Bosons with attraction between neighbours on the anisotropic triangular lattice at filling 1/2

Each site of the infinite anisotropic triangular lattice (parallel chains, joined by zigzag bonds) holds any number of bosons, n = b†b. A site has 2 chain bonds and 4 zigzag bonds.
H = −Σ_chain K_ij − ½ Σ_zigzag K_ij − (3/2) Σ_chain n_i n_j − ¾ Σ_zigzag n_i n_j + Σ u_i, with K_ij = b_i†b_j + h.c. and u = 10n(n − 1).
Bound e, the lowest energy per site at mean density ⟨n⟩ = 1/2.

Bounds and percentage ranges are rounded outwards (lower ends down, upper ends up). Gaps and other percentages come from the printed numbers.

Anderson's bound writes H as a sum of overlapping cluster Hamiltonians h, each at least its lowest level. A chemical potential handles the density: replacing u by v = u + 4.13n shifts e by 2.065. Each h conserves N = Σ n, so small N can be diagonalized (levels at or near the minimum are rounded down, to certified floors). For the tail of large N, h is bounded by a sum of one-site floors, since ±K_ij ≤ n_i + n_j, and 2n_i n_j ≤ n_i² + n_j².
A chain bond has h = −K₁₂ − (3/2)n₁n₂ + ¼(v₁ + v₂). On |1, 1⟩, |2, 0⟩ (symmetrized) it is [0.565, −2; −2, 7.065]. For N = 0…2 the lowest levels are 0, 0.033, −0.0011. For whole n the floor is 1.75n² − 2.4675n ≥ 3n − 3.935 on each end, so h ≥ 3N − 7.87, which is at least 1.13 from N = 3 on.
A zigzag bond has 1/2 times the h of a chain bond.
So e ≥ −2.065 − 0.0011 + 2 × (−0.0006) ≥ −2.068.

For the star of bonds around a site, let h be 0.5u + 1.97n at the centre, plus the mean of 0.25u + 0.97n − K − 1.5n n_centre over its 2 chain neighbours, plus the mean of 0.25u + 0.96n − K − 1.5n n_centre over its 4 zigzag neighbours. For N = 0…7 the lowest levels are 0, −0.014, −0.036, −0.0529, −0.053, −0.021, 0.066, 0.255, and none is below 1.138 from there to N = 11. For whole n the floor is 3.5n² − 5.03n ≥ n − 2.53 on the centre, 0.875n² − 1.265n ≥ n − 1.39 on each of 2 tips and 0.4375n² − 0.635n ≥ n − 1.52 on each of 4 tips, so h ≥ N − 11.39, which is at least 0.61 from N = 12 on. The stars add up to H with u replaced by u + 3.9n, so e ≥ −1.95 − 0.053 ≥ −2.003.

Trial states bound e from above. The best Gutzwiller product of one-site states that was found has probabilities P(0), P(1), … ≈ 0.510, 0.480, 0.010, <0.001, … with |⟨b⟩| = 0.59. From its unrounded amplitudes, on-site energy 0.202, neighbours' interaction −0.75 and hopping −1.41 give e ≤ −1.958. Products of clusters of 2 sites, holding 1/2 of the chain bonds, give −1.961. Those of 3 sites, holding 2/3 of the chain bonds, give −1.962. Those of 4 sites, holding 3/4 of the chain bonds, give −1.962.

In the table, a cluster's bonds first have equal weights within a class, each with its share of its ends. Then each u, n, K_ij and n_i n_j gets its own weight. The chemical potential is optimized for every entry. Sectors up to the listed N are certified one by one, on symmetric states, which hold the lowest level by Perron–Frobenius. A star's rim is the bonds among its tips. Gaps from the reweighted bounds to −1.962 are relative to T = 1.42, the size of the hopping energy in the cluster product.
clusters | sites | N ≤ | states in the largest sector | e ≥ (equal) | e ≥ (reweighted) | gap | seconds
bonds | 2, 2 | 24 | 13 | −2.067 | −2.067 | 7.4% | 0.2
triangles | 3 | 5 | 12 | −2.035 | −2.035 | 5.1% | 0.08
two triangles on one bond | 4, 4 | 6 | 44 | −2.024 | −2.024 | 4.4% | 0.2
stars | 7 | 12 | 1197 | −2.003 | −2.003 | 2.9% | 0.8
stars with their rims | 7 | 10 | 2114 | −2.001 | −2.001 | 2.7% | 0.6

Once averaged over the lattice's symmetries, a state has the same ⟨n⟩, ⟨u⟩ and ⟨K⟩ throughout each class, and reweighting exploits that. The optimum of the equally weighted stars with their rims has these uncertified averages:
part | averages | its best share of the class's u or K
α: 1 site of degree 6 | ⟨n⟩ = 0.50, ⟨u⟩ = 0.169 | 0.30
β: 2 sites of degree 3 | ⟨n⟩ = 0.50, ⟨u⟩ = 0.168 | 0.28
γ: 4 sites of degree 3 | ⟨n⟩ = 0.50, ⟨u⟩ = 0.168 | 0.42
2 chain bonds α–β | ⟨K⟩ = 0.77 | 0.66
4 zigzag bonds α–γ | ⟨K⟩ = 0.76 | 0.55
4 zigzag bonds β–γ | ⟨K⟩ = 0.77 | 0.45
2 chain bonds γ–γ | ⟨K⟩ = 0.78 | 0.34
After reweighting, ⟨u⟩ = 0.169 on sites, ⟨K⟩ = 0.77 on chain bonds and ⟨K⟩ = 0.77 on zigzag bonds. Leaving the weights of n, of u or of the bonds unoptimized gives −2.001, −2.001 or −2.001. With all weights free, also making equivalent sites agree on every P(n) up to n = 4 adds nothing visible. At the reweighted optimum (−2.001) the 7-site cluster has N = 3 and 4 with weights 0.50 and 0.50, and P(n) ≈ 0.509, 0.483, 0.008, <0.001, … on a site of degree 6, against 0.510, 0.480, 0.010, <0.001, … in the cluster product. Thus −2.001 ≤ e ≤ −1.962, and the Gutzwiller bound is too high by 0.28% to 3.1% of T.

With the hopping scaled by s, using reweighted stars with their rims:
s | e ≥ | Gutzwiller e ≤ | its largest |⟨b⟩|
1/4 | −1.513 | −1.012 | 0.53
1/2 | −1.557 | −1.301 | 0.55
3/4 | −1.667 | −1.617 | 0.57
5/4 | −2.394 | −2.321 | 0.61
3/2 | −2.803 | −2.704 | 0.63
2 | −3.657 | −3.516 | 0.65
As e is concave in s, the true hopping energy at s = 1 is at least (−2.803 + 1.962)/0.5 = −1.682 and at most (−1.962 + 1.667)/0.25 = −1.18.